Density-matrix bounds for HSiNH⁺ as the Si–N bond stretches, (8e, 8o)

The model geometry is linear, with these bond lengths in Å: Si–N 1.51; N–H1 1.01; Si–H2 1.47. From there Si–N is set to r = 1.3, 1.51, 1.8, 2.2, 2.6, 3 and 3.8 Å, the pieces moving rigidly. At each point H is the Coulomb Hamiltonian of 8 electrons in the 8 natural orbitals of a ¹A₁ CASSCF/cc-pVDZ solution, with 7 inner orbitals (5 a₁, 1 b₁, 1 b₂) kept full. This finite model is defined by its integrals in double precision, and its lower bounds say nothing about the continuum.

Orbitals at 1.51 Å (C2v labels; main atomic weights):
1 (a₁): σ(Si–N, N–H1); N 2s 57%, H1 1s 26%
2 (a₁): σ(Si–N, N–H1); N 2p 57%, Si 3p 15%
3 (b₁), 4 (b₂): π(Si–N); N 2p 70%, Si 3p 29%
5 (b₁), 6 (b₂): π*(Si–N); Si 3p 58%, N 2p 27%, non-valence 15%
7 (a₁): σ*(Si–N); Si 3s 38%, Si 3p 22%, N 2s 20%
8 (a₁): σ*(N–H1); H1 1s 61%, N 2p 19%

E(r) is H's lowest singlet eigenvalue, in millihartree (mEh) from −344.173 hartree. The correlation energy will mean its depth below the restricted Hartree–Fock solution of H that is reached from Φ, the closed-shell determinant of these orbitals with most weight in that state. How do the lower bounds hold up along this path, and do MP2 or coupled cluster fall below them?

Energy bounds are rounded outwards (lower ones down, upper ones up), and MP2, CCSD and CCSD(T) energies towards E. The bounds' gaps, and the percentages that follow, come from the printed numbers.

⟨H⟩ is linear in the one- and two-electron density matrices (the moments), so its minimum under conditions that every state obeys is a lower bound, here certified in interval arithmetic. The minimizing moments are called the optimum. With annihilators a, occupations n = a†a and their total N, ⟨B†B⟩ ≥ 0 for any linear combination B of monomials aa (D), a†a† (Q) or a†a (G). For aaa (T1) or a†aa (T2), the three-electron terms cancel in ⟨B†B + BB†⟩ ≥ 0. The moments are spin-invariant, and obey the sum rules ⟨X(N − 8)⟩ = ⟨XS_z⟩ = 0 for X = 1 or a†a.

Full CI gives the trial state Ψ (¹A₁), which is numerically exact, so the gaps below are the lower bounds' own slack.
r | natural occupations | weight of Φ | correlation energy | E ≤
1.3 Å | 1.98 1.98 1.96 1.96 0.04 0.04 0.02 0.02 | 0.94 | 125 | −52.270
1.51 Å | 1.98 1.97 1.94 1.94 0.06 0.06 0.03 0.02 | 0.92 | 144 | −144.862
1.8 Å | 1.98 1.95 1.90 1.90 0.10 0.10 0.05 0.02 | 0.87 | 181 | −86.75
2.2 Å | 1.98 1.89 1.75 1.75 0.24 0.24 0.12 0.02 | 0.72 | 244 | 50.31
2.6 Å | 1.98 1.82 1.50 1.50 0.48 0.48 0.21 0.02 | 0.48 | 258 | 143.30
3 Å | 2.00 1.98 1.87 1.00 1.00 0.06 0.06 0.02 | 0.46 | 91.2 | 61.544
3.8 Å | 2.00 1.98 1.88 1.00 1.00 0.06 0.06 0.02 | 0.47 | 89.6 | 61.966

Lower bounds, with each gap as a share of the correlation energy:
r | DQ | DQG | DQG+T1 | DQG+T1+T2
1.3 Å | −857 (644%) | −64.62 (9.9%) | −56.50 (3.4%) | −52.809 (0.43%)
1.51 Å | −1056 (633%) | −160.25 (11%) | −150.74 (4.1%) | −145.758 (0.62%)
1.8 Å | −1315 (679%) | −107.9 (12%) | −96.71 (5.5%) | −88.79 (1.1%)
2.2 Å | −1561 (660%) | 18.8 (13%) | 31.91 (7.5%) | 44.29 (2.5%)
2.6 Å | −1696 (713%) | 94.9 (19%) | 109.3 (13%) | 124.65 (7.2%)
3 Å | −1537 (1753%) | 56.01 (6.1%) | 60.003 (1.7%) | 61.437 (0.12%)
3.8 Å | −1669 (1932%) | 56.33 (6.3%) | 61.256 (0.79%) | 61.955 (0.012%)
mean seconds | 0.05 | 0.09 | 0.2 | 1.4

Next is the DQG optimum, uncertified. An eigenvalue is the least value of a condition's mean square over B with coefficients of norm 1 (– if above −10⁻⁵). At 2.6 Å, 3 Å and 3.8 Å another singlet is so close that the optimum may resemble a mixture of states.
r | DQG gap | largest difference from Ψ's occupations | T1 eigenvalue | T2 eigenvalue | gap closed by T1
1.3 Å | 12.35 | 0.0058 | −0.0072 | −0.011 | 66%
1.51 Å | 15.388 | 0.0073 | −0.0086 | −0.013 | 62%
1.8 Å | 21.15 | 0.015 | −0.011 | −0.017 | 53%
2.2 Å | 31.51 | 0.047 | −0.024 | −0.032 | 42%
2.6 Å | 48.4 | 0.44 | −0.058 | −0.064 | 30%
3 Å | 5.534 | 0.037 | −0.016 | −0.031 | 72%
3.8 Å | 5.636 | 0.055 | −0.018 | −0.036 | 87%

At 1.51 Å, Ψ has the leading weights |22220000⟩ 0.924, |22111100⟩ 0.015, |22022000⟩ 0.012 (digits are occupations of that point's natural orbitals, in order). The DQG optimum violates T1, for example on orbitals 2 [σ(Si–N, N–H1)], 7 [σ*(Si–N)] and 8 [σ*(N–H1)]. Take B₁ = a₈↓a₈↑a₇↑ and B₂ = a₇↑a₂↓a₂↑ (braces are anticommutators).
rounded mean of | Ψ | DQG
{B₁†, B₁} = n₇↑n₈↑n₈↓ + (1−n₇↑)(1−n₈↑)(1−n₈↓) = 1 − n₇↑ − n₈↑ − n₈↓ + n₇↑n₈↑ + n₇↑n₈↓ + n₈↑n₈↓ | 0.9729 | 0.9785
{B₂†, B₂} = n₂↑n₂↓n₇↑ + (1−n₂↑)(1−n₂↓)(1−n₇↑) | 0.0040 | 0.0010
{B₁†, B₂} = [n₇↑ + (1−n₇↑)]a†₈↑a†₈↓a₂↓a₂↑ = a†₈↑a†₈↓a₂↓a₂↑ | −0.0283 | −0.0553
In the last column the cross term's size exceeds the Cauchy–Schwarz limit √(0.9785×0.0010) = 0.0313. For B = B₁ + 12B₂, ⟨B†B + BB†⟩ = 0.9785 + 144×0.0010 − 24×0.0553 = −0.2047, against 0.8697 in Ψ. Alone, this 2×2 block gives E ≥ −160.15, closing 0.6% of the gap.

That optimum also violates T2, for example on orbitals 1 [σ(Si–N, N–H1)], 3 [π(Si–N)], 5 [π*(Si–N)] and 8 [σ*(N–H1)]. Take B₁ = a†₃↓a₅↓a₁↑ and B₂ = a†₁↓a₈↓a₁↑.
rounded mean of | Ψ | DQG
{B₁†, B₁} = n₁↑(1−n₃↓)n₅↓ + (1−n₁↑)n₃↓(1−n₅↓) = n₃↓ − n₁↑n₃↓ + n₁↑n₅↓ − n₃↓n₅↓ | 0.0305 | 0.0288
{B₂†, B₂} = n₁↑(1−n₁↓)n₈↓ + (1−n₁↑)n₁↓(1−n₈↓) | 0.0074 | 0.0019
{B₁†, B₂} = −[n₁↑ + (1−n₁↑)]a†₁↓a†₅↓a₈↓a₃↓ = −a†₁↓a†₅↓a₈↓a₃↓ | −0.0088 | −0.0102
In the last column the cross term's size exceeds the Cauchy–Schwarz limit √(0.0288×0.0019) = 0.0074. For B = B₁ + 3B₂, ⟨B†B + BB†⟩ = 0.0288 + 9×0.0019 − 6×0.0102 = −0.0153, against 0.0443 in Ψ. Alone, this 2×2 block gives E ≥ −160.19, closing 0.4% of the gap.

At 2.6 Å, where the DQG gap is largest in mEh, Ψ has the leading weights |22220000⟩ 0.484, |22111100⟩ 0.107, |22200200⟩ 0.102. The DQG optimum violates T1, for example on orbitals 4 [π(Si–N)], 6 [π*(Si–N)] and 7 [σ*(Si–N)]. Take B₁ = a₇↓a₇↑a₆↑ and B₂ = a₆↑a₄↓a₄↑.
rounded mean of | Ψ | DQG
{B₁†, B₁} = n₆↑n₇↑n₇↓ + (1−n₆↑)(1−n₇↑)(1−n₇↓) = 1 − n₆↑ − n₇↑ − n₇↓ + n₆↑n₇↑ + n₆↑n₇↓ + n₇↑n₇↓ | 0.659 | 0.444
{B₂†, B₂} = n₄↑n₄↓n₆↑ + (1−n₄↑)(1−n₄↓)(1−n₆↑) | 0.008 | 0.027
{B₁†, B₂} = [n₆↑ + (1−n₆↑)]a†₇↑a†₇↓a₄↓a₄↑ = a†₇↑a†₇↓a₄↓a₄↑ | −0.066 | −0.142
In the last column the cross term's size exceeds the Cauchy–Schwarz limit √(0.444×0.027) = 0.109. For B = B₁ + 3B₂, ⟨B†B + BB†⟩ = 0.444 + 9×0.027 − 6×0.142 = −0.165, against 0.335 in Ψ. Alone, this 2×2 block gains next to nothing.

That optimum also violates T2, for example on orbitals 2 [σ(Si–N)], 3, 4 [π(Si–N)], 5, 6 [π*(Si–N)] and 7 [σ*(Si–N)]. Take B₁ = a†₇↓a₄↑a₃↑, B₂ = a†₃↓a₇↑a₄↑, B₃ = a†₅↓a₇↑a₆↑ and B₄ = a†₃↓a₆↑a₂↑, with {B₁†, B₃} = {B₁†, B₄} = 0.
rounded mean of | Ψ | DQG
{B₁†, B₁} = n₃↑n₄↑(1−n₇↓) + (1−n₃↑)(1−n₄↑)n₇↓ = n₇↓ + n₃↑n₄↑ − n₃↑n₇↓ − n₄↑n₇↓ | 0.525 | 0.363
{B₂†, B₂} = (1−n₃↓)n₄↑n₇↑ + n₃↓(1−n₄↑)(1−n₇↑) | 0.145 | 0.165
{B₃†, B₃} = (1−n₅↓)n₆↑n₇↑ + n₅↓(1−n₆↑)(1−n₇↑) | 0.116 | 0.098
{B₄†, B₄} = n₂↑(1−n₃↓)n₆↑ + (1−n₂↑)n₃↓(1−n₆↑) | 0.082 | 0.061
{B₁†, B₂} = [n₄↑ + (1−n₄↑)]a†₃↑a†₃↓a₇↓a₇↑ = a†₃↑a†₃↓a₇↓a₇↑ | −0.066 | −0.142
{B₂†, B₃} = [n₇↑ + (1−n₇↑)]a†₄↑a†₅↓a₆↑a₃↓ = a†₄↑a†₅↓a₆↑a₃↓ | 0.035 | 0.036
{B₂†, B₄} = [(1−n₃↓) + n₃↓]a†₄↑a†₇↑a₆↑a₂↑ = a†₄↑a†₇↑a₆↑a₂↑ | −0.073 | −0.079
{B₃†, B₄} = −[n₆↑ + (1−n₆↑)]a†₃↓a†₇↑a₅↓a₂↑ = −a†₃↓a†₇↑a₅↓a₂↑ | −0.006 | 0.021
For B = B₁ + 2B₂ − B₃ + 3B₄, the last column gives ⟨B†B + BB†⟩ = 0.363 + 4×0.165 + 0.098 + 9×0.061 − 4×0.142 − 4×0.036 − 12×0.079 − 6×0.021 = −0.116, against 0.715 in Ψ. Alone, this 4×4 block gains next to nothing.

At 3.8 Å, Ψ has the leading weights |22202000⟩ 0.466, |22220000⟩ 0.466, |22002200⟩ 0.015. The DQG optimum violates T1, for example on orbitals 3 [σ on Si] and 6, 7 [Si 3pπ]. For B = a₇↑a₆↑a₃↓, {B†, B} = n₃↓n₆↑n₇↑ + (1−n₃↓)(1−n₆↑)(1−n₇↑) = 1 − n₃↓ − n₆↑ − n₇↑ + n₃↓n₆↑ + n₃↓n₇↑ + n₆↑n₇↑ has the rounded mean 0.000 in Ψ, but −0.012 in that optimum. Alone, this inequality, the better of two tried, gives E ≥ 59.14, closing 50% of the gap.

MP2, CCSD (iterated from the CISD amplitudes) and CCSD(T) are floating-point values for the same H, on the restricted Hartree–Fock solution that Φ relaxes to. A value below a lower bound is marked with the first rung that shows it. A ? means that the printed bounds do not decide. Unmarked values lie above E.
r | HOMO–LUMO gap (hartree) | MP2 | CCSD | CCSD(T)
1.3 Å | 0.98 | −47.5 | −51.25 | −51.40
1.51 Å | 0.80 | −143.32 | −143.07 | −143.35
1.8 Å | 0.58 | −95.5 < DQG+T1+T2 | −82.1 | −83.5
2.2 Å | 0.33 | 107.2 | 61.9 | 38.2 < DQG+T1+T2
2.6 Å | 0.20 | 340.3 | 152.0 | 37.7 < DQG
3 Å | 0.45 | 110.4 | 61.85 | 61.539 ?
3.8 Å | 0.42 | 110.1 | 62.000 | 61.957 ?
MP2 is below this H's exact energy at 1.8 Å, by at least −88.79 − (−95.5) = 6.71 mEh (3.7% of the correlation energy). CCSD(T) is below this H's exact energy at 2.2 Å and 2.6 Å, at 2.6 Å by at least 124.65 − 37.7 = 86.95 mEh (34% of the correlation energy).

One point's lower bound and another's upper bound enclose E(3.8 Å) − E(1.51 Å), which the trial energies put at 206.828.
conditions | at least | at most | width over that
DQG | 56.33 − (−144.862) = 201.192 | 61.966 − (−160.25) = 222.216 | 10%
DQG+T1 | 61.256 − (−144.862) = 206.118 | 61.966 − (−150.74) = 212.706 | 3.2%
DQG+T1+T2 | 61.955 − (−144.862) = 206.817 | 61.966 − (−145.758) = 207.724 | 0.44%
DQG proves that 1.51 Å is the lowest of these points in this orbital space, whereas DQ cannot rule out 1.3 Å, 1.8 Å, 2.2 Å, 2.6 Å, 3 Å or 3.8 Å.